Building Bazley's bound for ¹Σ⁺, ³Σ⁺ and ³Π in NeF¹⁷⁺ at R = 0.8 bohr

Two electrons move in the continuum around fixed nuclei: Ne and F are a distance R apart, where R = 0.8. In atomic units Ĥ = h₁ + h₂ + 1/r₁₂, with h = −∇²/2 − 10/r_Ne − 9/r_F. Energies omit the nuclear repulsion, 90/0.8 = 112.5. The point group is C∞v, of whose rotations about the z axis only multiples of 45° are used to sort the states. In each of the sectors ¹Σ⁺ (totally symmetric), ³Σ⁺ and ³Π (transforming like x), the levels are E₀ ≤ E₁ ≤ …, with each multiplet counted once. Which configurations carry the lower bound on E₀?

Bounds are rounded outwards (lower ones down, upper ones up). Gaps and percentages come from the printed numbers.

The states of h below −12.1 are counted by the eigenvalues above 1 of its Birman–Schwinger kernel. Expanding that in 1300 Sturmians, with a bound on the rest, shows that eigenvalue number 18 is at most 0.968, so there are only 17: 7×σ + 4×π + δ. Gaussian orbitals |i⟩ approximate those, and 4×σ + 2×π more, marked °, allow for correlation. Bounds on their residuals prove h ≥ Σ eᵢ|i⟩⟨i| − 12.1(1 − P), where P projects on all 25. These are the main ones used below, with their radius about the centre of charge, their mean inverse distance from each kind of centre (which shows where they sit) and their e:

orbital | √⟨r²⟩ | ⟨1/r_Ne⟩ | ⟨1/r_F⟩ | e
1σ | 0.411 | 9.98 | 1.27 | −61.343
2σ | 0.453 | 1.28 | 8.96 | −53.112
3σ | 0.415 | 2.60 | 2.42 | −27.388
1π | 0.559 | 2.19 | 1.68 | −24.141
4σ | 0.78 | 2.54 | 1.06 | −20.885
2π | 0.66 | 1.79 | 2.06 | −19.896
5σ | 0.85 | 1.12 | 2.35 | −19.012
7σ | 0.98 | 1.36 | 1.35 | −13.795
3π | 1.1 | 1.19 | 1.05 | −13.029
8σ° | 0.69 | 4.78 | 1.69 | −9.790
5π° | 0.67 | 2.53 | 2.90 | −9.176
9σ° | 0.75 | 1.94 | 4.37 | −7.705
10σ° | 0.61 | 4.41 | 4.95 | −4.795
6π° | 0.72 | 3.08 | 2.48 | −2.722
11σ° | 0.65 | 5.15 | 4.86 | −0.764

Without repulsion a configuration has its bare energy, the sum of its e. A state with an electron outside P is only known to lie above −61.343 − 12.1 = −73.443, a ceiling on every bound from these orbitals. Bazley's projection restores part of the repulsion: by Cauchy–Schwarz, 1/r₁₂ is at least the operator that is (Q r₁₂ Q)⁻¹ on a set Q of configurations and 0 elsewhere, so that replacement lowers every level. A bound is set either by an eigenvalue of the matrix inside Q or by something left outside. Q starts from the lowest configuration. Each later step adds the lowest one outside if that holds the bound down, and otherwise the one that gains most at that step. The first few give a certificate: with their bare energies D on a diagonal and a rounded matrix M ≥ Q r₁₂ Q, completing squares in D + M⁻¹ − x leaves as many negative ones as there are eigenvalues below x. That is done with the exact M⁻¹ and shown rounded, without terms under 0.0005, and rounding M and x can leave it a little below the table's row for the same configurations. The conclusions use each table's last row, and not these short certificates.

¹Σ⁺ has 11·12/2 (σ⊗σ) + 6·7/2 (π⊗π) + 1·2/2 (δ⊗δ) = 88 configurations. From above, 128 correlated Gaussians give −116.5566, which leaves 6.1294 to recover from bare (1σ)².

added to Q | its bare energy | bound set by | E₀ ≥ | recovered
(1σ)² | −61.343 − 61.343 = −122.686 | Q's matrix | −118.145 | 74.1%
1σ 4σ | −61.343 − 20.885 = −82.228 | Q's matrix | −118.062 | 75.4%
1σ 8σ° | −61.343 − 9.790 = −71.133 | Q's matrix | −117.972 | 76.9%
1σ 3σ | −61.343 − 27.388 = −88.731 | Q's matrix | −117.916 | 77.8%
1σ 10σ° | −61.343 − 4.795 = −66.138 | Q's matrix | −117.865 | 78.7%
1σ 11σ° | −61.343 − 0.764 = −62.107 | Q's matrix | −117.777 | 80.1%
1σ 7σ | −61.343 − 13.795 = −75.138 | Q's matrix | −117.709 | 81.2%
all 88 |  | Q's matrix | −117.311 | 87.7%

For the first three, with x = −117.991:

rows of M | rows of M⁻¹, to four decimals | diagonal of D + M⁻¹ − x
0.221  −0.049  −0.031 | 4.7077  0.5333  0.4605 | 0.0127
−0.049  0.575  −0.165 | 0.5333  1.9783  0.6751 | 37.7413
−0.031  −0.165  0.508 | 0.4605  0.6751  2.2159 | 49.0739

The quadratic form is about 49.074(v₃ + 0.009v₁ + 0.014v₂)² + 37.732(v₂ + 0.014v₁)² + 0.0011v₁². Outside Q nothing is below 1σ 2σ at −114.455, so E₀ ≥ −117.991, against the table's −117.972.

³Σ⁺ has 11·10/2 (σ⊗σ) + 6·5/2 (π⊗π) = 70 configurations. From above, 128 correlated Gaussians give −113.1073, which leaves 1.3477 to recover from bare 1σ 2σ.

added to Q | its bare energy | bound set by | E₀ ≥ | recovered
1σ 2σ | −61.343 − 53.112 = −114.455 | Q's matrix | −113.222 | 91.5%
1σ 3σ | −61.343 − 27.388 = −88.731 | Q's matrix | −113.213 | 92.2%
2σ 3σ | −53.112 − 27.388 = −80.500 | Q's matrix | −113.206 | 92.7%
1σ 5σ | −61.343 − 19.012 = −80.355 | Q's matrix | −113.201 | 93.0%
1σ 9σ° | −61.343 − 7.705 = −69.048 | Q's matrix | −113.195 | 93.5%
2σ 4σ | −53.112 − 20.885 = −73.997 | Q's matrix | −113.191 | 93.8%
2σ 8σ° | −53.112 − 9.790 = −62.902 | Q's matrix | −113.186 | 94.2%
all 70 |  | Q's matrix | −113.179 | 94.7%

For the first three, with x = −113.207:

rows of M | rows of M⁻¹, to four decimals | diagonal of D + M⁻¹ − x
0.811  −0.059  −0.053 | 1.2500  0.1331  0.1117 | 0.0020
−0.059  0.550  0.005 | 0.1331  1.8325  −0.0036 | 26.3085
−0.053  0.005  0.587 | 0.1117  −0.0036  1.7137 | 34.4207

The quadratic form is about 34.421(v₃ + 0.003v₁)² + 26.308(v₂ + 0.005v₁)² + 0.0010v₁². Outside Q nothing is below 1σ 4σ at −82.228, so E₀ ≥ −113.207, against the table's −113.206.

³Π has 11·6 (σ⊗π) + 6·1 (π⊗δ) = 72 configurations. From above, 256 correlated Gaussians give −83.5210, which leaves 1.9630 to recover from bare 1σ 1π.

added to Q | its bare energy | bound set by | E₀ ≥ | recovered
1σ 1π | −61.343 − 24.141 = −85.484 | Q's matrix | −83.823 | 84.6%
1σ 2π | −61.343 − 19.896 = −81.239 | Q's matrix | −83.749 | 88.4%
1σ 3π | −61.343 − 13.029 = −74.372 | Q's matrix | −83.713 | 90.2%
1σ 6π° | −61.343 − 2.722 = −64.065 | Q's matrix | −83.694 | 91.2%
1σ 5π° | −61.343 − 9.176 = −70.519 | Q's matrix | −83.665 | 92.7%
1π 4σ | −24.141 − 20.885 = −45.026 | Q's matrix | −83.657 | 93.1%
1π 8σ° | −24.141 − 9.790 = −33.931 | Q's matrix | −83.651 | 93.4%
all 72 |  | Q's matrix | −83.607 | 95.6%

For the first three, with x = −83.717:

rows of M | rows of M⁻¹, to four decimals | diagonal of D + M⁻¹ − x
0.603  −0.173  −0.123 | 1.8122  0.3987  0.1934 | 0.0452
−0.173  0.765  0.044 | 0.3987  1.3980  −0.0117 | 3.8760
−0.123  0.044  1.062 | 0.1934  −0.0117  0.9645 | 10.3095

The quadratic form is about 10.310(v₃ + 0.019v₁ − 0.001v₂)² + 3.876(v₂ + 0.103v₁)² + 0.0005v₁². Outside Q nothing is below 2σ 1π at −77.253, so E₀ ≥ −83.717, against the table's −83.713.

Taking out of the full Q every configuration with an orbital of one symmetry lowers the bounds by:

orbitals | ¹Σ⁺ | ³Σ⁺ | ³Π
σ | 5.375 (to bare (1σ)²) | 1.276 (to bare 1σ 2σ) | 1.877 (to bare 1σ 1π)
π | 0.108 | under 0.001 | 1.877 (to bare 1σ 1π)
δ | under 0.001 | unused | 0.004

The full bounds took 9.9 s. In the vector that attains each (uncertified), the slack comes from the projected repulsion and from replacing h by e. Those two parts reach from the unrounded bound up to that vector's own true energy, and so need not add up to the gap to the Gaussians' upper bound. That gap is also given relative to the ionization energy (the ion's ground energy, from a separate trial function, less this level's upper bound: −61.303 + 116.556 = 55.253 for ¹Σ⁺, −61.303 + 113.107 = 51.804 for ³Σ⁺, −61.303 + 83.521 = 22.218 for ³Π).

sector | leading weights | true − projected repulsion | ⟨h₁ + h₂⟩ − bare | gap
¹Σ⁺ | (1σ)² 0.996, 1σ 2σ 0.0024, 1σ 3σ 0.00042 | 5.9784 − 5.2833 = 0.6951 | 0.0919 | 0.7544 (1.4%)
³Σ⁺ | 1σ 2σ 0.999 | 1.2770 − 1.2751 = 0.0019 | 0.0729 | 0.0717 (0.14%)
³Π | 1σ 1π 0.981, 1σ 2π 0.016, 1σ 3π 0.00071 | 1.8313 − 1.7869 = 0.0444 | 0.0503 | 0.0860 (0.39%)